Stretching zero-point energy of S-methyl thioformate

Consider the 7 bonds of S-methyl thioformate (SMILES CSC=O), with the dihedral O–C–S–C near 0°, leaving out all other motion: 1 is C–O (1.203 Å, a = 2.25 Å⁻¹); 2 is C–S (1.775 Å, a = 1.78 Å⁻¹); 3 is C–S (1.821 Å, a = 1.6 Å⁻¹); 4 is C–H (1.117 Å, a = 1.99 Å⁻¹); 5 and 6 are C–H (1.098 Å, a = 1.94 Å⁻¹); 7 is C–H (1.098 Å, a = 1.92 Å⁻¹). With Δrᵢ a bond's extension and aᵢ its Morse parameter, let xᵢ = aᵢΔrᵢ ∈ ℝ, pᵢ = −i∂/∂xᵢ and yᵢ = 1 − exp(−xᵢ). Wilson's kinetic matrix and B3LYP/def2-SVP force constants, rounded and without couplings under 0.4%, give symmetric matrices g and f. In cm⁻¹, H = p·gp + y·fy, with

p·gp = 12.4p₁² + 6.12p₂² + 4.95p₃² + 71.8p₄² + 68.2(p₅² + p₆²) + 66.8p₇² − 6.6p₁p₂ − 7p₁p₄ − 0.5p₂p₃ − 3.5(p₂p₄ + p₅p₆) − 3(p₃p₅ + p₃p₆) − 2.5p₃p₇ − 3.6(p₅p₇ + p₆p₇),
y·fy = 68400y₁² + 25100y₂² + 31000y₃² + 30400y₄² + 36200(y₅² + y₆²) + 37100y₇² + 14000y₁y₂ + 610y₁y₃ + 5400y₁y₄ + 2200y₂y₄ − 270(y₂y₅ + y₂y₆) − 290y₃y₄ + 1100(y₃y₅ + y₃y₆) + 690y₃y₇.

Bound its lowest eigenvalue E. All claims are about this model, not about experiment.

Bounds, including any figure marked "at least", are rounded outwards (lower ones down, upper ones up); within lower bounds, ε and d·η/2 are rounded up, and the bonds' energies down. The percentages below come from the printed numbers.

Uncoupled, each bond would be a Morse oscillator with energy √(gᵢᵢfᵢᵢ) − gᵢᵢ/4, in all 917.856 + 390.404 + 390.489 + 1459.453 + 2·1554.204 + 1557.555 = 7824.165. Since |2gᵢⱼpᵢpⱼ| ≤ ε(gᵢᵢpᵢ² + gⱼⱼpⱼ²) for ε = |gᵢⱼ|/√(gᵢᵢgⱼⱼ), and likewise for f, paying for the cross terms leaves the shares (0.503, 0.491, 0.721, 0.798, 0.865, 0.865, 0.877) of the gᵢᵢ and (0.764, 0.781, 0.943, 0.895, 0.978, 0.978, 0.989) of the fᵢᵢ. So E ≥ 569.35 + 241.95 + 322.11 + 1234.24 + 2·1430.43 + 1451.48 = 6679.99, and with one quantum in bond 2 the next level is at least 7159.39.

Completing a square with any vector field F(x) gives p·gp ≥ div F − F·g⁻¹F. Take F = N(y − η) for a matrix N with diagonal d, so that div F = Σdᵢ(1 − yᵢ), and put η = f⁻¹d/2. What remains is a quadratic form, and

E ≥ tr N − d·η/2 whenever f − Nᵀg⁻¹N ⪰ 0.

For N = diag(760.6, 272, 303.4, 1388.9, 1495, 1495, 1502.4) that matrix has the pivots 12400, 9270, 11900, 576, 2820, 2100, 4.44, and E ≥ 7217.3 − 64.23. The choice N = √(gf) makes the matrix vanish. Its trace is half the sum of the harmonic frequencies 712.6, 781.2, 1802.4, 2949.2, 3059.8, 3182.6, 3188.7, which before their rounding is at least 7838.20. It has d = (902.71, 358.77, 388.28, 1473.35, 1570.66, 1570.66, 1573.76) and η = (0.00514, 0.00491, 0.00532, 0.0236, 0.0216, 0.0216, 0.0212), whose unrounded values give d·η/2 ≤ 72.27.

From above, take the product of exp(−bᵢ(1 − mᵢ)xᵢ + bᵢyᵢ), with b = (74.27, 64.04, 79.14, 20.58, 23.04, 23.04, 23.57) and means ⟨y⟩ = m = (0.00521, 0.00555, 0.00537, 0.0237, 0.0216, 0.0216, 0.0212). Its energy is 3877.02 (kinetic) + 3876.42 (variances) + 72.66 (m·fm). Ritz's method multiplies it by polynomials in y. Each distance below is to the best opposite bound, 7765.93 or 7766.13, relative to the anharmonic correction 72.27.

method | bound | distance | time
N diagonal | ≥ 7153.07 | 848% | 40 ms
N on bonds that meet (27 entries) | ≥ 7756.3 | 14% | 50 ms
N full (49 entries) | ≥ 7765.93 | 0.28% | 40 ms
degree 0 (1 function) | ≤ 7826.2 | 83% | 50 ms
degree 2 (36 functions) | ≤ 7769.0 | 4.2% | 70 ms
degree 4 (330 functions) | ≤ 7766.28 | 0.48% | 80 ms
degree 6 (1716 functions) | ≤ 7766.14 | 0.29% | 200 ms
degree 8 (6435 functions) | ≤ 7766.13 | 0.28% | 500 ms

Temple's inequality cannot start, since 7159.39 is 607 below the trial energy. So 7765.93 ≤ E ≤ 7766.13 for S-methyl thioformate, and the uncoupled value is too high by at least 58.

Forcing some entries of N to zero, and maximizing its trace again, shows what the 5 kinds of pair with the largest |NᵢⱼNⱼᵢ| are worth; the loss is the fall in the lower bound. Couplings are relative to the geometric mean of the diagonal, and the correlation of the y's is the Ritz state's.

pairs | bonds | in g | in f | correlation | loss
(1,4) | C–O, C–H | −0.117 | 0.059 | −0.083 | 56
(5,7) (6,7) | C–H, C–H | −0.027 | 0 | −0.013 | 59
(5,6) | C–H, C–H | −0.026 | 0 | −0.013 | 40
(3,7) | C–S, C–H | −0.069 | 0.010 | −0.032 | 46
(2,4) | C–S, C–H | −0.083 | 0.040 | −0.048 | 36

For other masses, recalculate the full N, and the Ritz value at degree 8 with b and m adapted to the new g. A deuteron on bond 4 makes g₄₄ = 38.71 and 7375.73 ≤ E ≤ 7375.95. A deuteron on bond 5 makes g₅₅ = 36.75 and 7354.65 ≤ E ≤ 7354.85. A deuteron on bond 7 makes g₇₇ = 35.99 and 7353.87 ≤ E ≤ 7354.08. In this model deuterium therefore prefers bond 7 (C–H), by at least 0.57 cm⁻¹.

Gaps and ratios use the printed bounds unless stated. Intermediate decimals and uncertified values are each rounded from full precision. The final lower bound is that of the full N, kept to eight decimals.